Ising model on the stacked triangular lattice, with J₁, J₂, J₄ and J₅

The infinite stacked triangular lattice consists of the integer points (x, y, z), with metric R² = x² + xy + y² + 2z². Each site has a spin σ = ±1, and H = Σ J σᵢσⱼ, counting each pair once, with couplings labelled by symmetry class.

class | R² | example | pairs per site
1 | 1 | (0,0,0) to (1,0,0) | 3
2 | 2 | (0,0,0) to (0,0,1) | 1
4 | 4 | (0,0,0) to (2,0,0) | 3
5 | 5 | (0,0,0) to (1,1,1) | 6

Bound the ground-state energy per site, E₀, for (J₁, J₂, J₄, J₅) = (3, −1, 1, 1), (−5, −2, 3, 1), (6, 3, 3, −1), (12, −4, 2, 1) and (−4, 2, 4, 1).

With spatial averages C = ⟨σᵢσⱼ⟩, the energy per site is E = 3J₁C₁ + J₂C₂ + 3J₄C₄ + 6J₅C₅. An inequality that holds in every state of a small cluster can be averaged over all the cluster's symmetry images. That makes it a linear constraint on these moments in any configuration, periodic or not. Below, a, b, c, … are the values on a cluster's sites, in order, and brackets give the classes of their pairs. Each step adds a constraint that the last optimum violates, and minimizes E again. The steps were picked from a wider search, with the final certificate known.

For (3, −1, 1, 1), E = 9C₁ − C₂ + 3C₄ + 6C₅. Term by term, E ≥ −19 at the moments (C₁, C₂, C₄, C₅) = (−1, 1, −1, −1).
On the equilateral triangle a (0,0,0), b (1,0,0), c (0,1,0) [all pairs in class 1], ⟨(a+b+c)²⟩ = 3 + 6C₁ ≥ 1, as the sum is odd, so L₁ = 1 + 3C₁ ≥ 0. It was −2 at the last optimum; now linear programming gives E ≥ −13 at (−1/3, 1, −1, −1).
On the equilateral triangle a (0,0,0), b (2,0,0), c (0,2,0) [all pairs in class 4], (a+b+c)² ≥ 1 gives L₂ = 1 + 3C₄ ≥ 0. It was −2; now E ≥ −11 at (−1/3, 1, −1/3, −1).
On the tetrahedron a (0,0,1), b (0,0,0), c (2,−1,1), d (1,1,0) [ab in class 2; bc, cd, da in 5], one of a = b, b ≠ c, c ≠ d, d ≠ a must fail. Their failure rates obey (1 − C₂)/2 + 3(1 + C₅)/2 ≥ 1, or L₃ = 2 − C₂ + 3C₅ ≥ 0. It was −2; now E ≥ −9 at (−1/3, −1, −1/3, −1).
The certificate is E + 9 = 3L₁ + L₂ + L₃ + 3(1 + C₅), in which no term is negative. From above, a search of periodic cells suggests σ = −1 only where 2x − 2y + 3z ≡ 0, 1, 2 mod 6 (6-site cell). Per cell 12 of 18, 6 of 6, 12 of 18 and 36 of 36 pairs are antiparallel, which matches the optimum, so E₀ = −9.
Relative to the ordering energy (a uniformly random configuration’s energy minus this one’s), 9, the gap went 111%, 44%, 22%, 0, and dropping one constraint reopens it to 67% (L₁), 22% (L₂) or 22% (L₃). For general couplings the multipliers are J₁ on L₁, J₄ on L₂, −J₂ on L₃ and 3J₂ + 6J₅ on (1 + C₅). Varying J₂ alone, the proof holds for −2 ≤ J₂ ≤ 0. Below −2 the structure is beaten by σ = −1 only at (0,0,0), (2,0,0), (0,1,0), (0,0,1), (1,0,1), (0,2,1), with periods (1,1,0), (0,0,2), (3,−3,0) (12-site cell), with moments (−1/3, −1/3, −1/3, −7/9).

For (−5, −2, 3, 1), E = −15C₁ − 2C₂ + 9C₄ + 6C₅. With L₁ to L₃, E ≥ −22 at (1, 1, −1/3, −1/3).
On (0,0,0), (1,0,0), (2,0,0) [ab, bc in 1; ac in 4], (a−b+c)² ≥ 1 gives L₄ = 1 − 2C₁ + C₄ ≥ 0. It was −4/3; now E ≥ −12 at (1/3, 1, −1/3, −1/3).
The certificate is E + 12 = (1/2)L₂ + 2L₃ + (15/2)L₄. Take σ = −1 only where y ≡ 0, 1 mod 4 (4-site cell). Per cell 4 of 12, 0 of 4, 8 of 12 and 16 of 24 pairs are antiparallel, which matches the optimum, so E₀ = −12.
Relative to the ordering energy, 12, the gap went 83%, 0, and dropping one constraint reopens it to 8.3% (L₂), 33% (L₃) or 83% (L₄). The simpler choice of σ = −1 only where z ≡ 0 mod 2 (2-site cell) has moments (1, −1, 1, −1), so the certificate's nonzero term is L₂ = 4, and it lies (1/2)·4 = 2 above the lower bound.

For (6, 3, 3, −1), E = 18C₁ + 3C₂ + 9C₄ − 6C₅. With L₁ to L₄, E ≥ −18 at (−1/3, −1, −1/3, 1).
On the tetrahedron a (0,0,0), b (2,−1,1), c (1,1,0), d (0,0,1) [da in 2; ab, bc, cd in 5], one of a = b, b = c, c = d, d ≠ a must fail. Their failure rates obey 3(1 − C₅)/2 + (1 + C₂)/2 ≥ 1, or L₅ = 2 + C₂ − 3C₅ ≥ 0. It was −2; now E ≥ −14 at (−1/3, −1, −1/3, 1/3).
On a (−1,0,0), b (0,0,0), c (1,0,0), d (0,1,0), e (0,−1,1), f (1,0,1) [ab, bc, bd, cd in 1; cf in 2; ae, be, bf, df in a further class 3, with R² = 3; ad, ef in a further class 3′, with R² = 3; ac in 4; ce in 5; af, de in a further class 6, with R² = 6], ⟨(a+b+2c+d−e+f)²⟩ = 9 + 12C₁ + 4C₂ + 4C₄ − 4C₅ ≥ 1, so L₆ = 2 + 3C₁ + C₂ + C₄ − C₅ ≥ 0. It was −2/3; now E ≥ −13 at (−1/3, 0, −1/3, 2/3).
On a (1,−1,0), b (2,−1,0), c (0,0,0), d (1,0,0), e (2,0,0), f (0,1,0), g (1,1,0), k (0,0,1), l (0,1,1), add these lines, whose means follow the arrows:
  2(cd + df) + ac + ad + bd + cf + de + dg + fg + kl → 12C₁
  2(ck + fl) → 4C₂
  bf + ce → 2C₄
  −(bk + el) − 2(al + gk) → −6C₅
  ae + bg − (af + cg) → 0, in class 3′
Over 2⁹ states the least sum is −8, so L₇ = 4 + 6C₁ + 2C₂ + C₄ − 3C₅ ≥ 0. It was −1/3; now E ≥ −38/3 at (−1/3, 1/3, −1/3, 7/9).
The certificate is E + 38/3 = 4L₁ + (8/3)L₂ + L₅ + L₇. Take σ = −1 only where x − y + 3z ≡ 0, 1, 3 mod 6 (6-site cell). Per cell 12 of 18, 2 of 6, 12 of 18 and 4 of 36 pairs are antiparallel, which matches the optimum, so E₀ = −38/3.
Relative to the ordering energy, 38/3, the gap went 42%, 11%, 2.6%, 0, and dropping one constraint reopens it to 26% (L₁), 42% (L₂), 2.6% (L₅) or 2.6% (L₇). For general couplings the multipliers are J₁ − 2J₂ − 4J₅ on L₁, (3J₄ − J₂ − 2J₅)/3 on L₂, −J₂ − 4J₅ on L₅ and J₂ + 2J₅ on L₇. Varying J₅ alone, the proof holds for −3/2 ≤ J₅ ≤ −3/4. Below −3/2 the structure is beaten by σ = +1 only where x − y ≡ 0 mod 3 (3-site cell), with moments (−1/3, 1, −1/3, 1).

For (12, −4, 2, 1), E = 36C₁ − 4C₂ + 6C₄ + 6C₅. With L₁ to L₇, E ≥ −20 at (−1/3, 1, −1/3, −1/3).
On the sites of L₆, ⟨(a+b+2c+d+e−f)²⟩ = 9 + 12C₁ − 4C₂ + 4C₄ + 4C₅ ≥ 1, so L₈ = 2 + 3C₁ − C₂ + C₄ + C₅ ≥ 0. It was −2/3; now E ≥ −18 at (−1/3, 0, −1/3, −2/3).
On the sites of L₇, add:
  6(ad + bd + de + dg) + 5(cd + df) + 3cf + 2(ab + ac + be + eg + fg) + kl → 48C₁
  −5(ck + fl) → −10C₂
  2(ag + bf + ce) → 6C₄
  4(al + gk) + 2(bk + el) → 12C₅
  dk + dl − (cl + fk) → 0, in class 3
  2(ae + bg) − 2(af + cg) → 0, in class 3′
Over 2⁹ states the least sum is −24, so L₉ = 12 + 24C₁ − 5C₂ + 3C₄ + 6C₅ ≥ 0. It was −1; now E ≥ −52/3 at (−1/3, −1/3, −1/3, −7/9).
The certificate is E + 52/3 = (20/3)L₁ + (4/3)L₂ + (2/3)L₃ + (2/3)L₉. Take σ = −1 only at (0,0,0), (2,0,0), (0,1,0), (0,0,1), (1,0,1), (0,2,1), with periods (1,1,0), (0,0,2), (3,−3,0) (12-site cell). Per cell 24 of 36, 8 of 12, 24 of 36 and 64 of 72 pairs are antiparallel, which matches the optimum, so E₀ = −52/3.
Relative to the ordering energy, 52/3, the gap went 15%, 3.8%, 0, and dropping one constraint reopens it to 14% (L₁), 15% (L₂), 1.5% (L₃) or 3.8% (L₉). As C₂ = −1/3 + (8/3)L₁ + (1/3)L₂ + (2/3)L₃ − (1/3)L₉, any configuration within ε of E₀ has −1/3 − (1/2)ε ≤ C₂ ≤ −1/3 + ε.

For (−4, 2, 4, 1), E = −12C₁ + 2C₂ + 12C₄ + 6C₅. With L₁ to L₉, E ≥ −16 at (1/3, −1, −1/3, −1).
On a (0,0,0), b (1,0,0), c (2,0,0), d (0,1,1) [ab, bc in 1; ad, bd in 3; ac in 4; cd in 5], ⟨(a−b+2c+d)²⟩ = 7 − 6C₁ + 4C₄ + 4C₅ ≥ 1, so L₁₀ = 3 − 3C₁ + 2C₄ + 2C₅ ≥ 0. It was −2/3; now E ≥ −14 at (1/3, −1, −1/3, −2/3).
On the tetrahedron a (0,0,0), b (0,1,0), c (0,1,1), d (2,0,0) [ab in 1; bc in 2; da in 4; cd in 5], one of a = b, b ≠ c, c ≠ d, d ≠ a must fail. Their failure rates obey (1 − C₁)/2 + (1 + C₂)/2 + (1 + C₅)/2 + (1 + C₄)/2 ≥ 1, or L₁₁ = 2 − C₁ + C₂ + C₄ + C₅ ≥ 0. It was −1/3; now E ≥ −40/3 at (1/3, −2/3, −1/3, −2/3).
On a (−1,0,0), b (0,0,0), c (1,0,0), d (0,−1,1), e (0,1,1) [ab, bc in 1; ad, bd, be, ce in 3; ac, de in 4; ae, cd in 5], ⟨(a−b+c+d+e)²⟩ = 5 − 4C₁ + 4C₄ + 4C₅ ≥ 1, so L₁₂ = 1 − C₁ + C₄ + C₅ ≥ 0. It was −1/3; now E ≥ −12 at (1/3, −1, −1/3, −1/3).
On a (0,0,0), b (1,0,0), c (2,0,0), d (0,1,0), e (1,1,0), f (0,2,0), g (1,0,1) [ab, ad, bc, bd, be, ce, de, df, ef in 1; bg in 2; ag, cg, dg, eg in 3; ae, bf, cd in 3′; ac, af, cf in 4; fg in 5], ⟨(a+b+c−d−e+2f+2g)²⟩ = 13 − 10C₁ + 4C₂ + 10C₄ + 8C₅ ≥ 1, so L₁₃ = 6 − 5C₁ + 2C₂ + 5C₄ + 4C₅ ≥ 0. It was −2/3; now E ≥ −34/3 at (1/3, −2/3, −1/3, −1/3).
On a (0,0,0), b (2,0,0), c (0,1,0), d (0,2,0), e (1,0,1) [ac, cd in 1; ae, be, ce in 3; bc in 3′; ab, ad, bd in 4; de in 5], ⟨(a+b−c+d+e)²⟩ = 5 − 4C₁ + 6C₄ + 2C₅ + 2C₃ − 2C₃′ ≥ 1, so 2 − 2C₁ + 3C₄ + C₅ + C₃ − C₃′ ≥ 0. On a (2,−1,0), b (0,0,0), c (1,0,0), d (1,1,0), e (0,0,1), f (1,0,1), g (1,1,1) [ac, bc, cd, ef, fg in 1; be, cf, dg in 2; af, bf, ce, cg, df in 3; ab, ad, bd, eg in 3′; ae, ag, bg, de in 5], ⟨(a+b−c+d+e−f+g)²⟩ = 7 − 10C₁ + 6C₂ + 8C₅ − 10C₃ + 8C₃′ ≥ 1, so 3 − 5C₁ + 3C₂ + 4C₅ − 5C₃ + 4C₃′ ≥ 0. On a (2,0,0), b (0,1,0), c (1,1,0), d (1,2,0), e (2,0,1), f (0,1,1), g (1,2,1) [ac, bc, cd in 1; ae, bf, dg in 2; ce, cf, cg in 3; ab, ad, bd, ef, eg, fg in 3′; af, ag, be, bg, de, df in 5], ⟨(a+b−c+d+e+f+g)²⟩ = 7 − 6C₁ + 6C₂ + 12C₅ − 6C₃ + 12C₃′ ≥ 1, so 1 − C₁ + C₂ + 2C₅ − C₃ + 2C₃′ ≥ 0. Adding these three with weights 6, 1 and 1 cancels C₃ and C₃′ and leaves 16 − 18C₁ + 4C₂ + 18C₄ + 12C₅ ≥ 0, or L₁₄ = 8 − 9C₁ + 2C₂ + 9C₄ + 6C₅ ≥ 0. It was −4/3; now E ≥ −10 at (1/3, −1, −1/3, 0).
The certificate is E + 10 = (1/2)L₂ + (3/2)L₄ + L₁₄. Take σ = −1 only where x − y + 4z ≡ 0, 1, 2, 3 mod 8 (8-site cell). Per cell 8 of 24, 8 of 8, 16 of 24 and 24 of 48 pairs are antiparallel, which matches the optimum, so E₀ = −10.
Relative to the ordering energy, 10, the gap went 60%, 40%, 33%, 20%, 13%, 0, and dropping one constraint reopens it to 10% (L₂), 20% (L₄) or 13% (L₁₄). The simpler choice of σ = −1 only where z ≡ 0 mod 2 (2-site cell) has moments (1, −1, 1, −1), so the certificate's nonzero term is L₂ = 4, and it lies (1/2)·4 = 2 above the lower bound.

The searches whose results were kept took 2 s.